Ground-space overlaps and the gap of a 5-state chain with a matrix-product ground state

On an infinite chain with the states |0⟩, |1⟩, |2⟩, |3⟩, |4⟩, Ω has amplitudes ⋯A(s₁)A(s₂)⋯, where
A(0) = [[0,0,1], [−1,0,0], [0,−2,0]]
A(1) = [[2,0,0], [0,2,0], [0,0,−1]]
A(2) = [[0,0,0], [0,0,1], [−1,0,0]]
A(3) = [[0,2,0], [0,0,1], [0,0,0]]
A(4) = [[1,0,0], [0,−1,0], [0,0,−2]]
In H = Σhᵢ, each h projects 2 adjacent sites on the kernel of their density matrix in Ω. Bound the bulk gap Δ.

All bounds are rounded outwards (lower ones down, upper ones up). Percentages come from the printed bounds.

The entries of A(s₁)A(s₂) give the 2-site states that occur in Ω:
(1,1): −|02⟩ + 4|11⟩ + 2|14⟩ − 2|30⟩ + 2|41⟩ + |44⟩
(1,2): −2|00⟩ + 4|13⟩ + 4|31⟩ − 2|34⟩ + 2|43⟩
(1,3): −|01⟩ − 2|04⟩ + 2|10⟩ + 2|32⟩ + 2|33⟩ + |40⟩
(2,1): −2|01⟩ − |04⟩ − 2|10⟩ − |22⟩ − |32⟩ + |40⟩
(2,2): −2|03⟩ + 4|11⟩ − 2|14⟩ − 2|20⟩ − 2|30⟩ − 2|41⟩ + |44⟩
(2,3): −|00⟩ + 2|12⟩ + 2|13⟩ − |21⟩ − 2|24⟩ − |31⟩ − 2|34⟩ − |42⟩ − |43⟩
(3,1): 2|00⟩ + |12⟩ − 2|21⟩ − |24⟩ + 2|42⟩
(3,2): −4|01⟩ + 2|04⟩ + 2|10⟩ − 2|23⟩ + 4|40⟩
(3,3): −2|02⟩ − 2|03⟩ + |11⟩ + 2|14⟩ − |20⟩ + 2|41⟩ + 4|44⟩
They span 9 of 25 dimensions. Products of length 2 span all 3×3 matrices and 3 sites have exactly 9 zero-energy states. So on any longer stretch those differ only by their end indices, and Ω is the infinite chain's only one.

Lower bounds. Let εₘ be the least nonzero level of m consecutive terms with open ends. Terms more than 1 apart commute, so their products are ≥ 0, and ‖h‖ ≤ 1. Squaring the block and adding its translates, as Knabe did, then gives Δ ≥ (mεₘ − 1)/(m − 1), which no length below makes positive. A semidefinite program also finds a γ for which H² − γH splits into positive m-term pieces and positive distant products, so Δ ≥ γ.
m | largest matrix | εₘ ≥ | unknowns in the program | γ | seconds
2 | 42 | 0.0741 | 51 | fails (≈ −0.59) | 0.07
3 | 209 | 0.0879 | 2301 | 0.0398 | 7

The transfer map E(X) = ΣA(s)XA(s)ᵀ is [[5,4,1], [1,5,2], [1,4,5]] on X₁₁,X₂₂,X₃₃ and [[3,2,−1], [2,0,−1], [0,−2,−4]] on X₁₂,X₂₃,X₃₁ (likewise transposed). From (x − 2)(x − 4)(x − 9)(x³ + x² − 18x − 14)² = 0 its top eigenvalue is λ = 9, with left eigenvector L = diag(2, 5, 3) and right R = diag(4, 3, 4). The next in modulus is −4.38, so the correlation length is 1.39.

Inner products of n-site ground states are entries of Eⁿ, here block by block:
E²: [[30,44,18], [12,37,21], [14,44,34]]; [[13,8,−1], [6,6,2], [−4,8,18]]
E³: [[212,412,208], [118,317,191], [148,412,272]]; [[55,28,−17], [30,8,−20], [4,−44,−76]]
They fix δ = ‖G_XY G_YZ − G_XYZ‖, where G projects on the zero-energy states of adjacent stretches X, Y, Z. Following Fannes, Nachtergaele and Werner, cover the chain by blocks XY of m terms, s = |X| = |Z| sites apart. Each is at least εₘ(1 − G), and those projectors add up to an operator with gap at least 1 − 2δ. Averaging over the s placements gives Δ ≥ (s/m)εₘ(1 − 2δ):
2+1+2 sites: δ ≤ 0.705, no bound
2+2+2 sites: δ ≤ 0.306, Δ ≥ (2/3)·0.0879·0.388 ≥ 0.0227
Nachtergaele's martingale method instead sorts an excitation by the leftmost site Z at which it leaves the ground space. If YZ has n sites and m terms, X is infinite and δ√n < 1, then Δ ≥ εₘ(1 − δ√n)²/m:
∞+2+1 sites: δ ≤ 0.311, δ√3 ≤ 0.539, Δ ≥ 0.0741·0.461²/2 ≥ 0.00787
∞+3+1 sites: δ ≤ 0.176, δ√4 ≤ 0.352, Δ ≥ 0.0879·0.648²/3 ≥ 0.0123

One site has density matrix [[64,0,0,0,0], [0,104,0,0,10], [0,0,32,20,0], [0,0,20,44,0], [0,10,0,0,71]]/315. A single mode Σₓe^(ikx)(Oₓ − ⟨O⟩)Ω is orthogonal to Ω, so Δ is at most its energy f/S, where f and S are the Fourier sums over all x of ⟨O₀†HOₓ⟩ and of the connected Cₓ = ⟨O₀†Oₓ⟩. Cₓ and S come from unrounded values. The 9 best distinct bounds from the |s⟩⟨t|, with k the best multiple of π/2 or π/3 for each O:
O | ⟨O⟩ | C₀, C₁, C₂ | f | k | S | Δ ≤
|0⟩⟨1| | 0 | 104/315, −8/2835, 176/8505 | 0.3550 − 0.02750 cos k | 0 | 0.3838 | 0.854
|0⟩⟨3| | 0 | 44/315, 4/189, −32/5103 | 0.1455 + 0.05819 cos k | 2π/3 | 0.1345 | 0.866
|1⟩⟨0| | 0 | 64/315, −8/2835, 176/8505 | 0.1733 − 0.01449 cos k | 0 | 0.2568 | 0.619
|1⟩⟨1| | 104/315 | 0.221, 92/3675, 0.00810 | 0.261 − 0.00286 cos k | 0 | 0.297 | 0.870
|1⟩⟨2| | 0 | 32/315, −64/2835, 40/5103 | 0.08848 − 0.009436 cos k | π | 0.1776 | 0.552
|1⟩⟨3| | 0 | 44/315, 8/405, 0.0182 | 0.1134 − 0.0001157 cos k | 0 | 76/315 | 0.470
|1⟩⟨4| | 2/63 | 0.224, 64/1323, 0.0107 | 0.2077 − 0.03829 cos k | 0 | 0.3488 | 0.486
|4⟩⟨1| | 2/63 | 0.329, 64/1323, 0.0107 | 0.3761 − 0.05690 cos k | 0 | 0.4535 | 0.704
|4⟩⟨2| | 0 | 32/315, 16/2835, 0.00674 | 0.1086 + 0.03061 cos k | π | 0.1149 | 0.679
Optimizing a plane wave of one tensor that replaces the A's on 1, 2, 3 sites (36, 180, 900 parameters, 8 s) gives Δ ≤ 0.148, 0.119, 0.115 at k = 0.

So 0.0398 ≤ Δ ≤ 0.115, a width of 65% of the upper bound. Overlapping blocks reach 20% of the upper bound, and the martingale method 11%.